Cutting the cation of 2,2′-bipyrrole into fragments: lower bounds in the Hubbard model

The neutral parent is C₈H₈N₂, with the SMILES c1c[nH]c(-c2ccc[nH]2)c1. Its 10 heavy atoms, numbered in that order, have one π orbital each, and the 11 bonds are 1–2–…–9, 1–10, 4–10 and 5–9. The Hamiltonian is H = −t Σ hᵢⱼ + Σ εᵢnᵢ + U Σ nᵢ↑nᵢ↓, where hᵢⱼ = Σσ (c†ᵢσ cⱼσ + h.c.) hops along a bond. Here t = 1 and U = 8, so energies are in units of t. The site energy εᵢ is −5.5 on nitrogens 3 and 9, and 0 elsewhere.

We bound E₀, the lowest energy of this finite lattice model with 11 π electrons, using interacting pieces of at most six atoms.

Bounds are rounded outwards (lower ones down, upper ones up). Gaps and percentages come from the printed numbers.

From above, the best determinant found gives −11.204 and a Lanczos vector of spin 1/2 over 52,920 determinants gives E₀ ≤ −12.365, with a hopping energy of −7.24. For a lower bound, put xᵢ = nᵢ − 1 and qᵢ = xᵢ²/2. Since Σxᵢ = 1, the on-site terms equal 8Σqᵢ − 5.5x₃ − 5.5x₉ − 7, and any multiple μ(Σxᵢ − 1) can be subtracted. If H is cut into pieces, E₀ is at least the sum of their lowest eigenvalues, each taken over all electron numbers N and spins S (Anderson's bound).

Start with the pentagons with linking pieces. A linking piece is a bond that those rings miss, with its neighbours if that makes at most six. Each term is shared equally among those of the three pieces that contain it. Here μ = −0.6, which leaves a constant of −7.6. Like pieces share a row.

piece | how many | N, S | energy ≥
−(h₁₂ + h₁,₁₀ + h₂₃) − 0.5(h₃₄ + h₄,₁₀) + 8(q₁ + q₂) + 4(q₃ + q₄ + q₁₀) + 0.6(x₁ + x₂) − 2.45x₃ + 0.3(x₄ + x₁₀) | 2 | 6, 0 | −1.779
−0.5(h₃₄ + h₄,₁₀ + h₅₆ + h₅₉) − h₄₅ + 4(q₃ + q₄ + q₅ + q₆ + q₉ + q₁₀) − 2.45(x₃ + x₉) + 0.3(x₄ + x₅ + x₆ + x₁₀) | 1 | 8, 0 | −2.086

So E₀ ≥ −7.6 − 2×1.779 − 2.086 = −13.244. The pieces' ground states disagree: ⟨h₄,₁₀⟩ is 0.48 in {3, 4, 5, 6, 9, 10} but 0.76 in {1, 2, 3, 4, 10} (the symmetry-averaged trial state has 0.51), and ⟨q₄⟩ is 0.045 in {1, 2, 3, 4, 10} but 0.091 in {3, 4, 5, 6, 9, 10} (the trial state has 0.085). Moving a little of a term to the piece where it contributes the higher energy raises the sum.

The next table tunes the shares, then adds a free-electron piece that spans the whole graph (its minimum is −Σ|one-electron levels|), and then lets overlapping pieces trade terms Sᵢ·Sⱼ, xᵢxⱼ and longer hops that cancel in the sum. Each entry has its own tuned μ.

pieces | how many | atoms in each | equal | tuned | free piece | trades | gap/hopping energy | seconds
bonds | 11 | 2 | −18.056 | −17.693 | −17.117 | −17.117 | 66% | 1.5
stars (an atom and its neighbours) | 10 | 3–4 | −14.609 | −13.536 | −13.536 | −13.389 | 14% | 2.4
connected triples | 14 | 3 | −14.983 | −14.043 | −14.043 | −13.839 | 20% | 2.4
pentagons with linking pieces | 3 | 5–6 | −13.174 | −12.703 | −12.703 | −12.659 | 4.1% | 9.5
connected sets of four | 20 | 4 | −14.626 | −13.212 | −13.212 | −12.909 | 7.5% | 9.1
bonds with all their neighbours | 11 | 4–6 | −14.196 | −13.056 | −13.056 | −12.757 | 5.4% | 16

For the pentagons with linking pieces, the three steps remove 58%, 0% and 5% of the equal shares' gap.

Here is a whole certificate on the pentagons with linking pieces, with the shares from the column “trades” rounded. Here μ = −0.91, which leaves a constant of −7.91. One piece is left with no terms. Copies are images under the symmetry (1↔7, 2↔8, 3↔9, 4↔5, 6↔10). A piece's slack is its mean in the symmetry-averaged trial state less its bound.

piece | copies | N, S | energy ≥ | slack
−(h₁₂ + h₁,₁₀ + h₂₃) − 0.36h₃₄ + 0.05h₃,₁₀ − 0.74h₄,₁₀ + 8(q₁ + q₂) + 5.62q₃ + 1.83q₄ + 7.44q₁₀ + 0.91(x₁ + x₂) − 3.3x₃ + 0.3x₄ + 0.58x₁₀ − 0.1x₃x₄ + 0.29x₃x₁₀ − 0.9x₄x₁₀ + 0.27S₃·S₄ − 0.08S₃·S₁₀ − 0.16S₄·S₁₀ | 2 | 5, 1/2 | −1.762 | 0.066
−0.64(h₃₄ + h₅₉) − 0.05(h₃,₁₀ + h₆₉) − h₄₅ − 0.26(h₄,₁₀ + h₅₆) + 2.38(q₃ + q₉) + 6.17(q₄ + q₅) + 0.56(q₆ + q₁₀) − 1.29(x₃ + x₉) + 0.61(x₄ + x₅) + 0.33(x₆ + x₁₀) + 0.1(x₃x₄ + x₅x₉) − 0.29(x₃x₁₀ + x₆x₉) + 0.9(x₄x₁₀ + x₅x₆) − 0.27(S₃·S₄ + S₅·S₉) + 0.08(S₃·S₁₀ + S₆·S₉) + 0.16(S₄·S₁₀ + S₅·S₆) | 1 | 7, 1/2 | −1.228 | 0.164

So E₀ ≥ −7.91 − 2×1.762 − 1.228 = −12.662. The slacks of all copies add up to 0.296, which is this certificate's gap up to rounding, and 55% of that lies in the piece on {3, 4, 5, 6, 9, 10}. The best entry in the table of all the cuts gives −12.659 ≤ E₀ ≤ −12.365.